Two-sided bounds on the three lowest singlet M = 0⁺ levels of charges −1, −1, +6 with masses 1, 1, ∞ in a plane

Particles 1, 2 and 3 have charges −1, −1, +6 and masses 1, 1, ∞, and move in a continuous plane, with 1/r potentials. The first two are identical, with spin ½. With ħ = 1,
H = p₁²/2 + p₂²/2 − 6/r₁ − 6/r₂ + 1/r₁₂,
where r₁ and r₂ are measured from particle 3.
The singlet M = 0⁺ sector has angular momentum 0, even parity under reflection and symmetry in the positions of 1 and 2. Its continuum starts at E∞ = −72, the 1s energy of the pair (1, 3). Enclose its lowest levels E₁ ≤ E₂ ≤ E₃, relative to the binding energies Bₖ = E∞ − Eₖ.

Bounds and the final ranges are rounded outwards (lower ends down, upper ends up). Gaps, shortfalls and percentages in the text come from the printed numbers, unless stated otherwise.

Dropping the repulsion. Removing the positive term 1/r₁₂ lowers every level and leaves the hydrogenic energies −18/(n₁ − ½)² − 18/(n₂ − ½)², of which those with both particles above 1s lie in the continuum. So E₁ ≥ −144.000 (1s²), E₂ ≥ −80.000 (1s2s), E₃ ≥ −74.880 (1s3s) and E₄ ≥ −73.470 (1s4s). These products are symmetrized. The radial functions begin 1s ∝ exp(−12r), 2s ∝ (1 − 8r) exp(−4r), 3s ∝ (1 − 9.6r + 11.52r²) exp(−2.4r) and 4s ∝ (1 − (72/7)r + 17.6r² − 6.72r³) exp(−(12/7)r).

Bazley's projection. Part of the repulsion can be put back: summed over the lowest j of these states, Cauchy–Schwarz gives 1/r₁₂ ≥ Σ |m⟩(D⁻¹)ₘₙ⟨n| with Dₘₙ = ⟨m|r₁₂|n⟩. For 1s², 1s2s, 1s3s and 1s4s,
D ≈ [0.123, −0.0320, −0.0134, −0.00788; −0.0320, 0.588, −0.186, −0.0802; −0.0134, −0.186, 1.59, −0.457; −0.00788, −0.0802, −0.457, 3.08],
D⁻¹ ≈ [8.28, 0.504, 0.145, 0.0558; 0.504, 1.82, 0.241, 0.0843; 0.145, 0.241, 0.690, 0.109; 0.0558, 0.0843, 0.109, 0.343],
whose diagonal keeps 59%, 70%, 73% and 71% of their mean repulsions 14.1, 2.59, 0.942 and 0.483. Adding such a matrix, unrounded, to the j energies and diagonalizing gives the bounds below, for some of the j tried. States left out keep their energies, and are named in brackets where they set a bound.
j | up to | E₁ ≥ | E₂ ≥ | E₃ ≥ | E₄ ≥
1 | 1s² | −135.852 | −80.000 (1s2s) | −74.880 (1s3s) | −73.470 (1s4s)
2 | 1s2s | −135.738 | −78.272 | −74.880 (1s3s) | −73.470 (1s4s)
3 | 1s3s | −135.714 | −78.212 | −74.211 | −73.470 (1s4s)
4 | 1s4s | −135.705 | −78.196 | −74.186 | −73.114
5 | 1s5s | −135.701 | −78.188 | −74.178 | −73.101
9 | 1s9s | −135.696 | −78.180 | −74.170 | −73.093

Temple and Lehmann. Take the bound on E₄ as ρ = −73.093. No level lies between E₃ and ρ, so (H − E₃)(H + 73.093) ≥ 0. Any ψ with ⟨H⟩ < −73.093 and variance σ² then gives E₃ ≥ ⟨H⟩ − σ²/(−73.093 − ⟨H⟩). Temple's bound uses the third Rayleigh–Ritz function, and Lehmann's the function that maximizes the right-hand side, among
ψ = P(Ω) exp(−12r₁ − 3.4r₂) + P(Ω − 2) exp(−18r₁ − 18r₂) + (1 ↔ 2),
where each P(n) is a polynomial of degree n in r₁, r₂, r₁₂ (absent for n < 0). In a plane 1/r isn't square-integrable, so ‖Hψ‖ is finite only if the poles cancel. P is therefore restricted so that each term has the logarithmic slopes −12 in r₁, −12 in r₂ and 1 in r₁₂ at every contact where it doesn't vanish. The first that qualifies is, to three digits,
(1 − 8.6r₂ + r₁₂ − 8.6r₂r₁₂) exp(−12r₁ − 3.4r₂) + (1 ↔ 2).
For φ = exp(−12r₁ − 3.4r₂), with θᵢ the angle at particle i,
Hφ/φ ≈ −77.78 − 4.3/r₂ + 1/r₁₂,
[H, r₁₂]φ/φ ≈ −1/r₁₂ + 12 cos θ₁ + 3.4 cos θ₂,
so a factor 1 + r₁₂ cancels φ's pole at r₁₂ = 0. The table gives the Ritz upper bound, that function's variance, the two lower bounds, and the gap from Lehmann to Ritz.
Ω | terms | Ritz | σ² | Temple | Lehmann | gap/B₃ | seconds
3 | 9 | −73.41 | 18.5 | −132 | −78.0 | 2.3 | 0.09
4 | 22 | −73.94 | 4.115 | −78.8 | −74.82 | 0.44 | 0.2
5 | 44 | −74.013 | 0.825 | −74.91 | −74.061 | 0.024 | 0.2
6 | 76 | −74.0202 | 0.0504 | −74.075 | −74.0275 | 0.0036 | 0.5
7 | 119 | −74.0211 | 0.00839 | −74.0302 | −74.0229 | 8.9e-4 | 1
8 | 175 | −74.02119 | 0.00213 | −74.0235 | −74.02201 | 4.1e-4 | 3
9 | 245 | −74.02120 | 7.84e-4 | −74.02205 | −74.02166 | 2.3e-4 | 5
At Ω = 4, by the unrounded values, Lehmann gives up about 0.0049 in ⟨H⟩ to cut σ² from 4.115 to 0.743. Interval arithmetic certifies −74.02166 ≤ E₃ ≤ −74.02120, and the upper bound gives the scale B₃ ≈ 2.021.

Uncertified moments of three trial functions for E₃:
function | Ritz, Ω = 4 | Lehmann, Ω = 4 | Ritz, Ω = 9
⟨r₁⟩ = ⟨r₂⟩ | 0.8690 | 0.8476 | 0.9817
⟨r₁₂⟩ | 1.657 | 1.614 | 1.882
⟨1/r₁₂⟩ | 0.8614 | 0.8563 | 0.7774

Level 2. The lower bound on E₃, rounded down, now serves as ρ = −74.03, with
ψ = P(Ω) exp(−12r₁ − 5.6r₂) + P(Ω − 2) exp(−30r₁ − 30r₂) + (1 ↔ 2). Its first term has Hφ/φ ≈ −87.68 − 3.2/r₂ + 1/r₁₂.
Ω | terms | Ritz | σ² | Temple | Lehmann | gap/B₂ | seconds
2 | 2 | −75.455 | 241 | −245 | −117 | 7.4 | 0.03
3 | 9 | −77.579 | 5.59 | −79.2 | −78.7 | 0.20 | 0.04
4 | 22 | −77.645 | 0.865 | −77.89 | −77.75 | 0.019 | 0.09
5 | 44 | −77.6512 | 0.145 | −77.692 | −77.6603 | 0.0016 | 0.2
6 | 76 | −77.65177 | 0.0144 | −77.6558 | −77.6535 | 3.1e-4 | 0.5
7 | 119 | −77.65180 | 0.00337 | −77.65274 | −77.65213 | 5.8e-5 | 1
8 | 175 | −77.65180 | 9.84e-4 | −77.65208 | −77.65196 | 2.8e-5 | 2
9 | 245 | −77.651806 | 4.57e-4 | −77.65194 | −77.651883 | 1.4e-5 | 4
So −77.651883 ≤ E₂ ≤ −77.651806, and the upper bound gives the scale B₂ ≈ 5.652.

Where the slack in E₂ is. By quadrature, each range of the larger distance holds these shares of the Ritz function's probability and variance:
max(r₁, r₂) | probability at Ω = 7 | σ² at Ω = 3 | σ² at Ω = 7
below 0.02 | < 0.1% | 0.5% | 29.0%
0.02 to 0.1 | 1.8% | 28.7% | 44.1%
0.1 to 0.7 | 55.9% | 65.1% | 20.0%
0.7 to 2 | 42.2% | 5.7% | 5.9%
above 2 | 0.1% | < 0.1% | 1.0%

Level 1. The lower bound on E₂, rounded down, now serves as ρ = −77.7, with
ψ = P(Ω) exp(−12r₁ − 12r₂) + P(Ω − 2) exp(−45r₁ − 45r₂) + (1 ↔ 2). Its first term has Hφ/φ ≈ −144 + 1/r₁₂.
Ω | terms | Ritz | σ² | Temple | Lehmann | gap/B₁ | seconds
1 | 1 | −130.369 | 46.7 | −131.26 | −131.26 | 0.015 | 0.01
2 | 2 | −130.391 | 33.1 | −131.02 | −130.83 | 0.0075 | 0.01
3 | 6 | −130.478 | 8.63 | −130.65 | −130.59 | 0.0019 | 0.02
4 | 14 | −130.4868 | 2.31 | −130.531 | −130.514 | 4.7e-4 | 0.06
5 | 28 | −130.48845 | 0.332 | −130.4948 | −130.4908 | 4.0e-5 | 0.09
7 | 77 | −130.488579 | 0.00894 | −130.48875 | −130.488673 | 1.6e-6 | 0.4
9 | 160 | −130.4885809 | 0.00167 | −130.488613 | −130.488601 | 3.4e-7 | 2
11 | 285 | −130.48858103 | 6.33e-4 | −130.488594 | −130.4885884 | 1.3e-7 | 6
So −130.4885884 ≤ E₁ ≤ −130.48858103, and the upper bound gives the scale B₁ ≈ 58.49.

Lehmann's bound on E₁ at Ω = 7, with other proved values of ρ, each rounded down, and its shortfall from the upper bound −130.48858103:
level that ρ bounds, and how | ρ | E₁ ≥ | shortfall/B₁
E₂, no repulsion | −80 | −130.488677 | 1.6e-6
E₂, Bazley, j = 9 | −78.2 | −130.488674 | 1.6e-6
E₂, as above | −77.7 | −130.488673 | 1.6e-6
Taking E∞ for ρ, as if no level lay between, would return −78, which exceeds the upper bound and is false.

Bazley's slack. At j = 9, with an eigenvector of about 1.00 1s² − 0.0090 1s2s − 0.0026 1s3s − 0.0012 1s4s + …, the bound E₁ ≥ −135.696 falls short of the best upper bound by 0.089 B₁. By the unrounded bounds, adding the single state 2s² recovers 0.0076% of the shortfall, 2p² 0.046% and 2s3s 0.0013%. These gains needn't add, and these states together recover 0.079%.

What follows. Far out, the outer particle feels −5/r, so B = 12.5/ν² defines an effective quantum number ν. The last 3 columns show how far each lower bound falls short of the best upper one, divided by that level's scale.
k | Bₖ | ν | no repulsion | Bazley | Lehmann
1 | 58.48858103 to 58.48858840 | 0.462 to 0.463 | 0.23 | 0.089 | 1.3e-7
2 | 5.651806 to 5.651883 | 1.487 to 1.488 | 0.42 | 0.093 | 1.4e-5
3 | 2.02120 to 2.02166 | 2.486 to 2.487 | 0.42 | 0.074 | 2.3e-4